Lowest level of a polyomino of 18 squares with repulsive and attractive walls

· A · · · ·
· B C D E F
· G H I J K
· L M N O ·
P Q · · · ·
R · · · · ·

In the union of these 18 unit squares, a particle has the energy ∫|∇ψ|² + ∮αψ², so that ∂ψ/∂n + αψ = 0 on the boundary. Here α = −1 along the top of A and the top of CDEF; and α = 5 on every other wall. Bound the lowest eigenvalue λ, in the continuum, and decide its sign. How does λ respond to a change of one wall?

Bounds are rounded outwards (lower ones down, upper ones up). Gaps come from the printed numbers.

A constant ψ gives λ ≤ (5×19 − 1×5)/18 = 5. Along a straight run of squares, the energy per unit probability is at least the lowest level of an interval with the same length and end coefficients.

direction | runs | length | α at the ends | level ≥
along x | A, R | 1 | 5, 5 | 5.218
along x | BCDEF, GHIJK | 5 | 5, 5 | 0.338
along x | LMNO | 4 | 5, 5 | 0.510
along x | PQ | 2 | 5, 5 | 1.726
along y | ABGLQ | 5 | −1, 5 | −1.000
along y | CHM, DIN, EJO | 3 | −1, 5 | −0.994
along y | FK | 2 | −1, 5 | −0.947
along y | PR | 2 | 5, 5 | 1.726

No square's two runs are cheaper than B's, so slicing gives λ ≥ −0.662.

From above, try a piecewise bilinear ψ with these corner values:

 ·  0 −1  ·  ·  ·  ·
 ·  0  2 16 20 15  3
 ·  0  3  6  7  5  1
 ·  0  1  2  2  1  0
 0  0  0  0  0  0  ·
 0  0  0  ·  ·  ·  ·
 0  0  ·  ·  ·  ·  ·

Summed over A to R, ∫|∇ψ|² = (24 + 40 + 676 + 840 + 876 + 664 + 34 + 82 + 124 + 136 + 84 + 4 + 16 + 24 + 16 + 0 + 0 + 0)/6 = 1820/3 and ∫ψ² = (12 + 76 + 1948 + 5820 + 5406 + 1612 + 52 + 364 + 712 + 574 + 150 + 4 + 28 + 48 + 28 + 0 + 0 + 0)/36 = 8417/18. The integral of ψ² is 2473/3 where α = −1 and 19/3 where α = 5. So λ ≤ −3348/8417 ≤ −0.3977.

Hersch's method gives each shared edge its own number p, and adds p∫ψ² over that edge to the energy on one side and −p∫ψ² on the other, which changes nothing in total. Each square then separates into intervals with these Robin coefficients at their ends (α at walls), and λ is at least the lowest square's level. The table gives each interval's two coefficients and its ground state, with rounded constants and coordinates measured within the square, and adds up the exact levels, each rounded down.

square | x ends: ground state | y ends: ground state | level ≥
A | (5, 5): sin(2.28x + 0.43) | (−2.31, −1): cosh(2.40(1−y) − 0.44) | 5.218 − 5.777 = −0.559
B | (5, −1.75): sinh(1.69x + 0.35) | (0.9, 2.31): sin(1.52(1−y) + 0.58) | −2.865 + 2.316 = −0.549
C | (1.75, −0.38): sin(0.692x + 0.38) | (0.88, −1): cosh(1.02y + 1.3) | 0.478 − 1.039 = −0.561
D | (0.38, 0.09): cos(0.659x − 0.52) | (1.02, −1): sinh(0.997y + 2.2) | 0.434 − 0.994 = −0.560
E | (−0.09, 0.66): cos(0.653x + 0.14) | (1.06, −1): sinh(0.991y + 1.7) | 0.427 − 0.982 = −0.555
F | (−0.66, 5): sin(0.646(1−x) + 0.13) | (1.09, −1): sinh(0.986y + 1.5) | 0.417 − 0.973 = −0.556
G | (5, −0.75): sin(0.453x + 0.090) | (1.07, −0.9): sinh(0.867y + 1.1) | 0.205 − 0.753 = −0.548
H | (0.75, −0.34): sin(0.369x + 0.46) | (1.13, −0.88): sinh(0.830y + 0.94) | 0.136 − 0.690 = −0.554
I | (0.34, 0.13): cos(0.665x − 0.47) | (1.17, −1.02): sinh(0.998y + 1.3) | 0.442 − 0.997 = −0.555
J | (−0.13, 0.78): cos(0.670x + 0.19) | (1.51, −1.06): sinh(1.00y + 0.80) | 0.448 − 1.009 = −0.561
K | (−0.78, 5): sin(0.364(1−x) + 0.073) | (5, −1.09): sinh(0.828y + 0.17) | 0.132 − 0.686 = −0.554
L | (5, −0.69): sin(0.590x + 0.12) | (2.17, −1.07): sinh(0.953y + 0.47) | 0.348 − 0.908 = −0.560
M | (0.69, −0.24): cos(0.497x − 0.95) | (5, −1.13): sinh(0.894y + 0.18) | 0.246 − 0.800 = −0.554
N | (0.24, 0.15): cos(0.613x − 0.37) | (5, −1.17): sinh(0.957y + 0.19) | 0.375 − 0.917 = −0.542
O | (−0.15, 5): sin(1.21(1−x) + 0.24) | (5, −1.51): sinh(1.41y + 0.29) | 1.464 − 1.998 = −0.534
P | (5, −2.2): sinh(2.18x + 0.47) | (2.41, 5): sin(2.05(1−y) + 0.39) | −4.744 + 4.195 = −0.549
Q | (2.2, 5): sin(2.02(1−x) + 0.38) | (5, −2.17): sinh(2.15y + 0.46) | 4.065 − 4.608 = −0.543
R | (5, 5): sin(2.28x + 0.43) | (5, −2.41): sinh(2.40y + 0.52) | 5.218 − 5.741 = −0.523

Hence λ ≥ −0.561, set by C and J. Subdividing tightens this. Each row below uses the optimal p on its grid for the lower bound, and Rayleigh–Ritz with piecewise biquadratic functions for the upper one. The best trial state's kinetic energy is 1.40. Graded parts grow as 1:3:5:… from both ends.

parts per side | numbers p | functions | lower | upper | gap/kinetic energy | time
1 | 24 | 97 | −0.558 | −0.516 | 3.0% | 9 ms
2 equal | 120 | 337 | −0.546 | −0.525 | 1.5% | 20 ms
4 graded | 528 | 1249 | −0.5356 | −0.5300 | 0.40% | 50 ms
8 graded | 2208 | 4801 | −0.5323 | −0.5308 | 0.11% | 0.2 s
16 graded | 9024 | 18817 | −0.53133 | −0.53094 | 0.028% | 0.9 s

The attraction pulls λ below zero, which the bilinear trial state is the first to prove.

With a single wall changed, the same two methods give these enclosures of λ, for seven of the 14 walls.

wall | α | lower | upper
top of CDEF | −1 → 0 | 0.6675 | 0.6681
top of A | −1 → 0 | −0.5314 | −0.5306
bottom of K | 5 → 0 | −0.5406 | −0.5398
right of A | 5 → 0 | −0.5537 | −0.5533
right of FK | 5 → 0 | −0.8422 | −0.8419
bottom of MNO | 5 → 0 | −0.5438 | −0.5430
right of O | 5 → 0 | −0.5365 | −0.5357